Band minimum with Rashba spin–orbit coupling, in a hexagonal lattice with plane group p6

A spin-½ particle in the infinite plane has H = p² + 0.8 p₁σy − 0.8 p₂σx + V, where p₁ and p₂ are the components of −i∇ along ∇x and across it (on the side of ∇y), and

V = −C₁ − C₂ + C₃
C₁ = cos(2x − y) + cos(x − 2y) + cos(x + y)
C₂ = cos(3x − y) + cos(2x − 3y) + cos(x + 2y)
C₃ = cos(3x − 2y) + cos(2x + y) + cos(x − 3y)

The coordinates are the phases bᵢ·r of the cell's reciprocal basis, so ∇² = ∂x² + ∂x∂y + ∂y², with energies in units of ħ²b₁²/2m. Reciprocal vectors G = (h, j) have integer entries, and |G|² = h² + hj + j². Bound its least energy E₁ over all Bloch vectors.

Bounds are rounded outwards (lower ones down, upper ones up), and squared distances are rounded up. Percentages come from the printed numbers.

Term by term V ≥ −(1×3 + 1×3 + 1×3) = −9, and subdividing the cell proves V ≥ v = −3.57. First bound E₀, the least energy of p² + V, whose eigenfunction is positive and so fully symmetric.

function | t = p² | mean square
f₁ = 1 | 0 | 1
f₂ = cos x + cos y + cos(x − y) | 1 | 3/2
f₃ = cos(2x − y) + cos(x − 2y) + cos(x + y) | 3 | 3/2
f₄ = cos 2x + cos 2y + cos(2x − 2y) | 4 | 3/2
f₅ = cos(3x − y) + cos(2x − 3y) + cos(x + 2y) | 7 | 3/2
f₆ = cos(3x − 2y) + cos(2x + y) + cos(x − 3y) | 7 | 3/2
f₇ = cos 3x + cos 3y + cos(3x − 3y) | 9 | 3/2
f₈ = cos(4x − 2y) + cos(2x − 4y) + cos(2x + 2y) | 12 | 3/2
f₉ = cos(4x − y) + cos(3x − 4y) + cos(x + 3y) | 13 | 3/2
f₁₀ = cos(4x − 3y) + cos(3x + y) + cos(x − 4y) | 13 | 3/2
f₁₁ = cos 4x + cos 4y + cos(4x − 4y) | 16 | 3/2
f₁₂ = cos(5x − 2y) + cos(3x − 5y) + cos(2x + 3y) | 19 | 3/2
f₁₃ = cos(5x − 3y) + cos(3x + 2y) + cos(2x − 5y) | 19 | 3/2

C₁f₁ = f₃
C₂f₁ = f₅
C₃f₁ = f₆
Vf₁ = −f₃ − f₅ + f₆
C₁f₃ = (3/2) f₁ + f₃ + f₇ + (1/2) f₈
C₂f₃ = (1/2) f₂ + (1/2) f₄ + (1/2) f₆ + (1/2) f₁₀ + (1/2) f₁₁ + (1/2) f₁₂
C₃f₃ = (1/2) f₂ + (1/2) f₄ + (1/2) f₅ + (1/2) f₉ + (1/2) f₁₁ + (1/2) f₁₃
Vf₃ = −1.5 f₁ − f₃ + 0.5 f₅ − 0.5 f₆ − f₇ − 0.5 f₈ + 0.5 f₉ − 0.5 f₁₀ − 0.5 f₁₂ + 0.5 f₁₃

Orthogonal to f₁ and f₃, p² + V ≥ t + v ≥ 1 − 3.57 = −2.57. So E = −2.571 is a lower bound if the Schur complement of p² + V − E on f₁ and f₃ is nonnegative. Each other function lowers that by at most the product of its couplings over t + v − E, which leaves [[a, b], [b, c]], with
a = 2.571 − 3/6.001 ≥ 2.071
c = 6.8565 − 0.75/6.001 − 1.5/8.001 − 0.375/11.001 − 0.75/12.001 − 0.75/18.001 ≥ 6.4057
|b| = |−1.5 + 1.5/6.001| ≤ 1.2501
As a > 0 and ac ≥ b², E₀ ≥ −2.571. From above, f₁ + u f₃ has energy (−3 u + 3 u²)/(1 + 1.5 u²), and u = 0.39 gives E₀ ≤ −0.581. More functions give −0.8486 ≤ E₀ ≤ −0.8485.

Without V the least energy is min [p² − 0.8 |p|] = −0.16, so E₁ ≥ −3.730. Multiplying the minimizing spinor plane wave by that eigenfunction gives E₁ ≤ E₀ − 0.16 ≤ −1.008. Completing squares, H = (p₁ + 0.4σy)² + (p₂ − 0.4σx)² − 0.32 + V. A gauge field, even a matrix one, can't bring the kinetic energy below that of the spinor's modulus, so this diamagnetic inequality gives E₁ ≥ E₀ − 0.32 ≥ −1.169. Or give a share s of p² to the spin terms and the rest to V, and add the two parts' least energies. These rows include the best of s = 0.1, 0.2, …, 0.9:

s | spin part ≥ | lattice part ≥ | E₁ ≥
0.2 | −0.800 | −1.014 | −1.814
0.4 | −0.400 | −1.239 | −1.639
0.6 | −0.267 | −1.544 | −1.811

V's symmetries, with the spin turned to match, and time reversal leave 1/6 of the zone, a triangle with corners Γ = (0, 0), K′ = (2/3, −1/3) and K = (1/3, 1/3). Keep 374 spinor waves, and use H ≥ p² − 0.8 |p| − 3.57 on the rest, with |p| ≥ |G| − max |k|, in a Schur complement at energy 0.4, to get a lower matrix. Cut the domain into cells, and let μ be the lower matrix's least eigenvalue at k, which is at most the lowest band there. For any point c, μ − |k − c|² is concave in k, so its least value at the corners bounds the whole cell. With rounded entries, eight triangles give E₁ ≥ −1.113:

corners | μ there | c | squared distance to c | least difference
Γ, (1/3, −1/6), (1/6, 1/6) | −1.024, −1.080, −1.080 | (0.25, 0) | 0.063, 0.021, 0.021 | −1.101
(1/6, 1/6), (1/3, −1/6), (1/3, 1/12) | −1.080, −1.080, −1.087 | (0.28, 0) | 0.022, 0.022, 0.015 | −1.102
(1/6, 1/6), (1/3, 1/12), K | −1.080, −1.087, −1.098 | (0.28, 0.26) | 0.033, 0.025, 0.013 | −1.113
(1/3, −1/6), (1/2, −1/4), (1/2, 0) | −1.080, −1.094, −1.083 | (0.47, −0.13) | 0.026, 0.012, 0.022 | −1.106
(1/3, −1/6), (1/2, 0), (1/3, 1/12) | −1.080, −1.083, −1.087 | (0.4, −0.06) | 0.023, 0.020, 0.016 | −1.103
(1/3, 1/12), (5/12, 1/6), K | −1.087, −1.094, −1.098 | (0.33, 0.23) | 0.022, 0.007, 0.012 | −1.110
(1/3, 1/12), (1/2, 0), (5/12, 1/6) | −1.087, −1.083, −1.094 | (0.4, 0.13) | 0.010, 0.014, 0.003 | −1.097
(1/2, −1/4), K′, (1/2, 0) | −1.094, −1.098, −1.083 | (0.6, −0.2) | 0.018, 0.014, 0.030 | −1.113

Ritz's value at K′ gives E₁ ≤ −1.097728. The slack is the distance to the best upper bound, as a share of E₀ − E₁ ≈ 0.249. Now bisect the worst cell repeatedly, each half keeping its parent's bound if that is better. Here the corner values and distances aren't rounded.

method | E₁ ≥ | slack | time
diamagnetic | −1.169 | 29% | –
sharing, s = 0.4 | −1.639 | 217% | –
one triangle | −1.190 | 37% | 0.2 s
eight triangles | −1.112 | 5.7% | 2.6 s
30 triangles | −1.0989 | 0.47% | 11 s
120 triangles | −1.097738 | 0.0040% | 41 s

So −1.097738 ≤ E₁ ≤ −1.097728. At Γ the band is at least −1.024, so the minimum isn't there. The spin terms gain between 1.55 and 1.56 times what they do without V. At other couplings:

spin–orbit terms times | E₀ − E₁ | without V | a near-best k
0.5 | [0.057, 0.058] | 0.040 | (0.15, 0.08)
1 | [0.249, 0.250] | 0.160 | (0.67, −0.33)
1.5 | [0.551, 0.553] | 0.360 | (0.67, −0.33)